Masses 1, 1, 4 and 4 with charges 1, 3, 3 and 3 in a 3D trap, at coupling 0.2

In the 3D continuum (ħ = 1), with no exchange symmetry imposed,
H = p₁²/2 + p₂²/2 + p₃²/8 + p₄²/8 + r₁²/2 + 3r₂²/2 + 3r₃²/2 + 3r₄²/2 + 0.6/r₁₂ + 0.6/r₁₃ + 0.6/r₁₄ + 1.8/r₂₃ + 1.8/r₂₄ + 1.8/r₃₄.
Bound the lowest energy E.

Final and intermediate bounds are rounded outwards (lower ones down, upper ones up), with their coefficients rounded in the safe direction. Gaps come from the printed bounds.

1. No repulsion. Dropping the positive repulsion leaves independent oscillators, so E ≥ (3/2)(1 + √3 + √3/2 + √3/2) ≥ 6.696.

2. Tangents. By convexity in r², g/r ≥ 3g/(2d) − gr²/(2d³):
d = 1.8: 0.6/r₁₂ ≥ 0.5 − 0.103r₁₂²/2
d = 1.6: 0.6/r₁₃ ≥ 0.5625 − 0.147r₁₃²/2
d = 1.6: 0.6/r₁₄ ≥ 0.5625 − 0.147r₁₄²/2
d = 1.5: 1.8/r₂₃ ≥ 1.8 − 0.534r₂₃²/2
d = 1.5: 1.8/r₂₄ ≥ 1.8 − 0.534r₂₄²/2
d = 1.3: 1.8/r₃₄ ≥ 2.0769 − 0.820r₃₄²/2
The potential is then at least 7.3019 + Σ Kᵢⱼrᵢ·rⱼ/2, with K = [0.603, 0.103, 0.147, 0.147; 0.103, 1.829, 0.534, 0.534; 0.147, 0.534, 1.499, 0.82; 0.147, 0.534, 0.82, 1.499].

3. A sum of squares. For symmetric B and the mass matrix M, Σ ‖(∇ⱼ + (Br)ⱼ)ψ‖²/(2mⱼ) ≥ 0 says that the kinetic energy plus r·BM⁻¹Br/2 is at least (3/2)Σ Bᵢᵢ/mᵢ. B = [0.76, 0.04, 0.09, 0.09; 0.04, 1.33, 0.26, 0.26; 0.09, 0.26, 2.28, 0.65; 0.09, 0.26, 0.65, 2.28] leaves
K − BM⁻¹B = [0.01975, 0.0077, 0.002275, 0.002275; 0.0077, 0.0247, −0.00585, −0.00585; 0.002275, −0.00585, 0.018075, 0.0033; 0.002275, −0.00585, 0.0033, 0.018075],
which is diagonally dominant, hence nonnegative. Dropping it, E ≥ 7.3019 + (3/2)(0.76 + 1.33 + 2.28/4 + 2.28/4) ≥ 12.146.

4. A Gaussian trial state. In exp(−r·Cr/20), ⟨pᵢ²⟩ = 0.15Cᵢᵢ, and each Cartesian component has the covariance 5C⁻¹. A component of rᵢⱼ has the variance σ² = 5(C⁻¹ᵢᵢ + C⁻¹ⱼⱼ − 2C⁻¹ᵢⱼ), and ⟨1/rᵢⱼ⟩ = √(2/π)/σ. Take C = [7, 1, 1, 1; 1, 12, 3, 3; 1, 3, 21, 7; 1, 3, 7, 21], whose leading minors are 7, 83, 1674, 30604, with C⁻¹ = [4452, −308, −126, −126; −308, 2716, −280, −280; −126, −280, 1674, −512; −126, −280, −512, 1674]/30604.
Kinetic energy: 0.075(7 + 12 + 21/4 + 21/4) = 2.2125
Trap: (15/2)(4452 + 3·2716 + 3·1674 + 3·1674)/30604 ≤ 5.5493
Repulsion: √(12241.6/π)·(0.6/√7784 + 0.6/√6378 + 0.6/√6378 + 1.8/√4950 + 1.8/√4950 + 1.8/√4372) ≤ 6.2559
So E ≤ 2.2125 + 5.5493 + 6.2559 ≤ 14.018.

Result: 12.146 ≤ E ≤ 14.018. The gap is 25.6% of the trial energy's rise above step 1, 7.322.

Second case. With no exchange symmetry imposed,
H = p₁²/2 + p₂²/2 + p₃²/8 + p₄²/8 + r₁²/2 + 3r₂²/2 + 3r₃²/2 + 3r₄²/2 + 1.5/r₁₂ + 1.5/r₁₃ + 1.5/r₁₄ + 4.5/r₂₃ + 4.5/r₂₄ + 4.5/r₃₄.

1. No repulsion. Dropping the positive repulsion leaves independent oscillators, so E ≥ (3/2)(1 + √3 + √3/2 + √3/2) ≥ 6.69.

2. Tangents. By convexity in r², g/r ≥ 3g/(2d) − gr²/(2d³):
d = 2: 1.5/r₁₂ ≥ 1.125 − 0.188r₁₂²/2
d = 2: 1.5/r₁₃ ≥ 1.125 − 0.188r₁₃²/2
d = 2: 1.5/r₁₄ ≥ 1.125 − 0.188r₁₄²/2
d = 1.8: 4.5/r₂₃ ≥ 3.75 − 0.772r₂₃²/2
d = 1.8: 4.5/r₂₄ ≥ 3.75 − 0.772r₂₄²/2
d = 1.7: 4.5/r₃₄ ≥ 3.970 − 0.916r₃₄²/2
The potential is then at least 14.845 + Σ Kᵢⱼrᵢ·rⱼ/2, with K = [0.436, 0.188, 0.188, 0.188; 0.188, 1.268, 0.772, 0.772; 0.188, 0.772, 1.124, 0.916; 0.188, 0.772, 0.916, 1.124].

3. A sum of squares. B = [0.62, 0.1, 0.12, 0.12; 0.1, 1.06, 0.45, 0.45; 0.12, 0.45, 1.68, 0.83; 0.12, 0.45, 0.83, 1.68] leaves
K − BM⁻¹B = [0.0344, −0.007, −0.0067, −0.0067; −0.007, 0.03315, 0.000625, 0.000625; −0.0067, 0.000625, 0.029275, 0.0019; −0.0067, 0.000625, 0.0019, 0.029275],
which is diagonally dominant, hence nonnegative. Dropping it, E ≥ 14.845 + (3/2)(0.62 + 1.06 + 1.68/4 + 1.68/4) = 149/8 ≥ 18.62.

4. A Gaussian trial state. Take C = [6, 1, 2, 2; 1, 10, 5, 5; 2, 5, 16, 8; 2, 5, 8, 16], whose leading minors are 6, 59, 774, 8608, with C⁻¹ = [1520, −32, −120, −120; −32, 1088, −224, −224; −120, −224, 774, −302; −120, −224, −302, 774]/8608.
Kinetic energy: 0.075(6 + 10 + 16/4 + 16/4) = 1.8
Trap: (15/2)(1520 + 3·1088 + 3·774 + 3·774)/8608 ≤ 8.215
Repulsion: √(3443.2/π)·(1.5/√2672 + 1.5/√2534 + 1.5/√2534 + 4.5/√2310 + 4.5/√2310 + 4.5/√2152) ≤ 12.345
So E ≤ 1.8 + 8.215 + 12.345 = 22.36.

Result: 18.62 ≤ E ≤ 22.36. The gap is 23.9% of the trial energy's rise above step 1, 15.67.

Third case. With no exchange symmetry imposed,
H = p₁²/2 + p₂²/2 + p₃²/8 + p₄²/8 + r₁²/2 + 3r₂²/2 + 3r₃²/2 + 3r₄²/2 + 3/r₁₂ + 3/r₁₃ + 3/r₁₄ + 9/r₂₃ + 9/r₂₄ + 9/r₃₄.

1. No repulsion. As in the last case.

2. Tangents. By convexity in r², g/r ≥ 3g/(2d) − gr²/(2d³):
d = 2.4: 3/r₁₂ ≥ 1.875 − 0.218r₁₂²/2
d = 2.3: 3/r₁₃ ≥ 1.956 − 0.247r₁₃²/2
d = 2.3: 3/r₁₄ ≥ 1.956 − 0.247r₁₄²/2
d = 2.2: 9/r₂₃ ≥ 6.136 − 0.846r₂₃²/2
d = 2.2: 9/r₂₄ ≥ 6.136 − 0.846r₂₄²/2
d = 2.2: 9/r₃₄ ≥ 6.136 − 0.846r₃₄²/2
The potential is then at least 24.195 + Σ Kᵢⱼrᵢ·rⱼ/2, with K = [0.288, 0.218, 0.247, 0.247; 0.218, 1.09, 0.846, 0.846; 0.247, 0.846, 1.061, 0.846; 0.247, 0.846, 0.846, 1.061].

3. A sum of squares. B = [0.49, 0.12, 0.17, 0.17; 0.12, 0.95, 0.55, 0.55; 0.17, 0.55, 1.56, 0.66; 0.17, 0.55, 0.66, 1.56] leaves
K − BM⁻¹B = [0.01905, −0.00155, 0.00335, 0.00335; −0.00155, 0.02185, −0.00215, −0.00215; 0.00335, −0.00215, 0.0123, −0.0002; 0.00335, −0.00215, −0.0002, 0.0123],
which is diagonally dominant, hence nonnegative. Dropping it, E ≥ 24.195 + (3/2)(0.49 + 0.95 + 1.56/4 + 1.56/4) ≥ 27.52.

4. A Gaussian trial state. Take C = [4, 1, 2, 2; 1, 9, 6, 6; 2, 6, 13, 8; 2, 6, 8, 13], whose leading minors are 4, 35, 299, 2115, with C⁻¹ = [585, 15, −60, −60; 15, 380, −110, −110; −60, −110, 299, −124; −60, −110, −124, 299]/2115.
Kinetic energy: 0.075(4 + 9 + 13/4 + 13/4) ≤ 1.463
Trap: (15/2)(585 + 3·380 + 3·299 + 3·299)/2115 ≤ 12.479
Repulsion: √(846/π)·(3/√935 + 3/√1004 + 3/√1004 + 9/√899 + 9/√899 + 9/√846) ≤ 19.647
So E ≤ 1.463 + 12.479 + 19.647 ≤ 33.59.

Result: 27.52 ≤ E ≤ 33.59. The gap is 22.6% of the trial energy's rise above step 1, 26.9.